Orientation of ¹³⁸Ba³²S in 20 kV/cm and 40 GW/cm²

Treat ¹³⁸Ba³²S as a rigid linear rotor with B = 3.044 GHz. A static field of 20 kV/cm acts on its dipole of 10.66 D, and a nonresonant laser of 40 GW/cm², polarized along that field, acts on its polarizability anisotropy of 16 Å³ (B3LYP/def2-TZVPPD). The coupling is 0.5034 GHz per D·kV/cm and 0.3163 GHz per Å³·GW/cm². In units of B, rounded, with constants dropped and nuclear spin ignored,

H = J² − 35.3 cos θ − 66.5 cos²θ,

where θ is the angle between axis and field. The angular momentum J has projection M = 1 on the field. Bound the lowest energy E in this sector, and its ⟨cos θ⟩. All claims are about this model, not about experiment.

Bounds, including derived ones and the tabulated min U and max U, are rounded outwards (lower ones down, upper ones up). Slacks come from the printed numbers.

Put c = cos θ and write the state's θ dependence as (1 − c²)^(1/2)f(c). Then H takes f to −(1 − c²)f″ + 4cf′ + (2 − 35.3c − 66.5c²)f. Dropping the derivatives gives E ≥ −99.80, from c = 1. The field-free state f = 1 has ⟨c⟩ = 0 and ⟨c²⟩ = 0.2, so E ≤ −11.30.

For f = exp(∫W dc) the local energy is

U = 2 − 35.3c − 66.5c² + 4cW − (1 − c²)(W′ + W²),

and Barta's inequalities put E between its least and greatest values on [−1, 1]. The least is concave in W, so finding a good polynomial W is a convex problem.

W = 8.236 gives U = −65.831696 − 2.356c + 1.331696c², with minimum −66.87374 at c = 0.88.

W = 8.27363 − 0.03997c gives U ≈ −66.4129834 − 1.544086c + 1.7515058c² − 0.661394c³ + 0.0015976c⁴, with minima −66.865381 at c = 0.83 and −66.865360 at c = 1.

W = 8.293284 − 0.081458c + 0.022049c² gives U ≈ −66.6971015 − 0.81985334c + 1.49891686c² − 1.21522252c³ + 0.37186649c⁴ − 0.00359213c⁵ + 0.00048616c⁶, with minima −66.8646315 at c = 0.73 and −66.8646337 at c = 0.93.

In the table, Ritz's upper bound uses a polynomial f of one degree more than W. Degree 25 gives E ≤ −66.86458219, which is 55.6 below the field-free state's energy. Slack is the distance from min U up to that bound, relative to 55.6. The moments are those of the dual optimum, an uncertified distribution on the lowest points of U.

degree of W | min U | slack | max U | Ritz | ⟨c⟩ | ⟨c²⟩ | time
0 | −66.8738 | 0.017% | −62.1 | −33 | 0.886 | 0.785 | 40 ms
1 | −66.86539 | 0.0015% | −62.4 | −49 | 0.883 | 0.786 | 60 ms
2 | −66.864634 | 9.3×10⁻⁵% | −62.7 | −58.6 | 0.883 | 0.786 | 90 ms
3 | −66.8645885 | 1.1×10⁻⁵% | −63.0 | −63.4 | 0.883 | 0.786 | 100 ms

The state of degree 25 has ⟨c⟩ = 0.883 and ⟨c²⟩ = 0.786. Altogether −66.8645885 ≤ E ≤ −66.86458219, or about −203.5 GHz for ¹³⁸Ba³²S. Barta's lower bound is closer than Ritz's upper one in every row. The constant W = 35.3/4 would make U flat, and the bound exact, if the cos²θ coupling were W² ≈ 77.9 in place of 66.5.

E is concave in the coupling x = 35.3 of cos θ, with slope −⟨cos θ⟩. Lower bounds on either side (each from its own W), with the Ritz bound at x (rounded up), therefore enclose the slope. W of degree 0 gives E ≥ −65.989 at x = 34.3 and E ≥ −67.76 at 36.3, so (−65.989 + 66.864)/1 ≤ ⟨cos θ⟩ ≤ (−66.864 + 67.76)/1, or 0.875 ≤ ⟨cos θ⟩ ≤ 0.896. W of degree 1 gives E ≥ −65.9828 at x = 34.3 and E ≥ −67.7485 at 36.3, so (−65.9828 + 66.8645)/1 ≤ ⟨cos θ⟩ ≤ (−66.8645 + 67.7485)/1, or 0.8817 ≤ ⟨cos θ⟩ ≤ 0.8840. W of degree 3 gives E ≥ −66.776333 at x = 35.2 and E ≥ −66.952849 at 35.4, so (−66.776333 + 66.864582)/0.1 ≤ ⟨cos θ⟩ ≤ (−66.864582 + 66.952849)/0.1, or 0.88249 ≤ ⟨cos θ⟩ ≤ 0.88267. The mean dipole of ¹³⁸Ba³²S along the field is between 9.4073 and 9.4093 D.

Gaps and ratios use the printed bounds unless stated. Intermediate decimals and uncertified values are each rounded from full precision. The final lower bound is the table's at degree 3.